An expectation value from energy bounds for a sech-type well in three-dimensional hyperbolic space

(a) A particle in three-dimensional hyperbolic space of curvature −1 has H = −∇² + V with V = 2 sech⁴r − 60 sech⁶r (ħ²/2m = 1), where r is the distance from a fixed point. E₀ is its lowest energy. Enclose ⟨sech²r⟩₀, the average in the eigenstate of energy E₀.
(b) As in (a), with V = 4 sech⁴r − 60 sech⁶r.
(c) As in (a), with V = 10 sech⁴r − 60 sech⁶r.

Bounds are rounded outwards (lower ones down, upper ones up). Gaps and percentages come from the rounded numbers as printed.

(a) The ground state has no node, so work among radial states. Here ∇²ψ = ψ″ + 2ψ′ coth r, with weight sinh²r. Put y = sech²r ∈ (0, 1], so that y′ = −2y tanh r, tanh²r = 1 − y and V = 2y² − 60y³.

If H + λO ≥ e, then E₀ + λ⟨O⟩₀ ≥ e. With an upper bound on E₀, each sign of λ bounds ⟨O⟩₀ from one side. Here O = y. The state ψ = (sech r)^a has ⟨yⁿ⁺¹⟩/⟨yⁿ⟩ = 2(a + n − 1)/(2a + 2n + 1), and kinetic energy 3a²/(2a + 1). So ⟨H⟩ = 3a²/(2a + 1) + 8a(a − 1)/((2a + 1)(2a + 3)) − 480a(a + 1)(a − 1)/((2a + 1)(2a + 3)(2a + 5)), which has a minimum near a = 10.1, and a = 10 gives E₀ ≤ 100/7 + 240/161 − 6336/161 = −3796/161 < −23.577. That decimal is used below.

For real W(r), integrating ‖ψ′ + Wψ‖² by parts gives H = A†A + U, with A = d/dr + W and U = V + div W − W², where div W = W′ + 2W coth r. As A†A ≥ 0, H ≥ inf U, and a number lies under U if the difference can be written with no negative term.

With λ = 14, V becomes 14y + 2y² − 60y³. For W = 11y tanh r,
  div W = 33y² and W² = 121y² − 121y³
  U = 14y − 86y² + 61y³
  U + 64/5 = 64/5 + 14y − 86y² + 61y³ = (y − 17/20)²(177/10 + 61y) + 47/4000 + 7y/400 ≥ 0
so H + 14O ≥ −64/5 = −12.8. Hence ⟨O⟩₀ ≥ (−64/5 + 23.577)/14 = 10777/14000 > 0.769.

With λ = −14, V becomes −14y + 2y² − 60y³. For W = (47/8 + 31y/5) tanh r,
  div W = 47/4 + 47y/8 + 93y²/5 and W² = 2209/64 + 12267y/320 − 3441y²/100 − 961y³/25
  U = −1457/64 − 14867y/320 + 5501y²/100 − 539y³/25
  U + 1431/40 = (1 − y)[(539/25)(y − 3345/4312)² + 1513/43120] ≥ 0
so H − 14O ≥ −1431/40 = −35.775. Hence ⟨O⟩₀ ≤ (−1431/40 + 23.577)/(−14) = 6099/7000 < 0.872.

So 0.769 ≤ ⟨sech²r⟩₀ ≤ 0.872, a gap of 94% of the observable's standard deviation (0.109). Numerically (uncertified) ⟨sech²r⟩₀ ≈ 0.8570. On the same scale the lower bound misses it by 81%, and the upper by 14%.

(b) Put y = sech²r ∈ (0, 1], so that y′ = −2y tanh r, tanh²r = 1 − y and V = 4y² − 60y³.

The state ψ = (sech r)^a has ⟨yⁿ⁺¹⟩/⟨yⁿ⟩ = 2(a + n − 1)/(2a + 2n + 1), and kinetic energy 3a²/(2a + 1). So ⟨H⟩ = 3a²/(2a + 1) + 16a(a − 1)/((2a + 1)(2a + 3)) − 480a(a + 1)(a − 1)/((2a + 1)(2a + 3)(2a + 5)), which has a minimum near a = 9.93, and a = 10 gives E₀ ≤ 100/7 + 480/161 − 6336/161 = −508/23 < −22.086.

With λ = 13, V becomes 13y + 4y² − 60y³. For W = 11y tanh r,
  div W = 33y² and W² = 121y² − 121y³
  U = 13y − 84y² + 61y³
  U + 61/5 = 61/5 + 13y − 84y² + 61y³ = (y − 5/6)²(379/24 + 61y) + (15/8)(y − 73/90)² ≥ 0
so H + 13O ≥ −61/5 = −12.2. Hence ⟨O⟩₀ ≥ (−61/5 + 508/23)/13 = 1137/1495 > 0.760.

With λ = −13, V becomes −13y + 4y² − 60y³. For W = (281/50 + 25y/4) tanh r,
  div W = 281/25 + 281y/50 + 75y²/4 and W² = 78961/2500 + 24166y/625 − 499y²/16 − 625y³/16
  U = −50861/2500 − 57557y/1250 + 863y²/16 − 335y³/16
  U + 3339/100 = (1 − y)[(335/16)(y − 264/335)² + 3569/83750] ≥ 0
so H − 13O ≥ −3339/100 = −33.39. Hence ⟨O⟩₀ ≤ (−3339/100 + 508/23)/(−13) = 25997/29900 < 0.870.

So 0.760 ≤ ⟨sech²r⟩₀ ≤ 0.870, a gap of 99.1% of the observable's standard deviation (0.111). Numerically (uncertified) ⟨sech²r⟩₀ ≈ 0.8542. On the same scale the lower bound misses it by 85%, and the upper by 14%.

(c) Put y = sech²r ∈ (0, 1], so that y′ = −2y tanh r, tanh²r = 1 − y and V = 10y² − 60y³.

The state ψ = (sech r)^a has ⟨yⁿ⁺¹⟩/⟨yⁿ⟩ = 2(a + n − 1)/(2a + 2n + 1), and kinetic energy 3a²/(2a + 1). So ⟨H⟩ = 3a²/(2a + 1) + 40a(a − 1)/((2a + 1)(2a + 3)) − 480a(a + 1)(a − 1)/((2a + 1)(2a + 3)(2a + 5)), which has a minimum near a = 9.33, and a = 10 gives E₀ ≤ 100/7 + 1200/161 − 6336/161 = −2836/161 < −17.61. That decimal is used below.

With λ = 10, V becomes 10y + 10y² − 60y³. For W = (47/15 + 106y/15) tanh r,
  div W = 94/15 + 47y/15 + 106y²/5 and W² = 2209/225 + 517y/15 + 424y²/75 − 11236y³/225
  U = −799/225 − 64y/3 + 1916y²/75 − 2264y³/225
  U + 2122/225 = 147/25 − 64y/3 + 1916y²/75 − 2264y³/225 = (y − 3/4)²(784/75 − 2264y/225) + y/150 ≥ 0
so H + 10O ≥ −2122/225 > −9.432. Hence ⟨O⟩₀ ≥ (−2122/225 + 17.61)/10 = 7361/9000 > 0.817.

With λ = −24, V becomes −24y + 10y² − 60y³. For W = (149/25 + 148y/25) tanh r,
  div W = 298/25 + 149y/25 + 444y²/25 and W² = 22201/625 + 21903y/625 − 888y²/25 − 21904y³/625
  U = −14751/625 − 33178y/625 + 1582y²/25 − 15596y³/625
  U + 959/25 = (1 − y)[(15596/625)(y − 1711/2228)² + 2337/55700] ≥ 0
so H − 24O ≥ −959/25 = −38.36. Hence ⟨O⟩₀ ≤ (−959/25 + 17.61)/(−24) = 83/96 < 0.865.

So 0.817 ≤ ⟨sech²r⟩₀ ≤ 0.865, a gap of 40% of the observable's standard deviation (0.119). Numerically (uncertified) ⟨sech²r⟩₀ ≈ 0.8447. On the same scale the lower bound misses it by 23%, and the upper by 17%.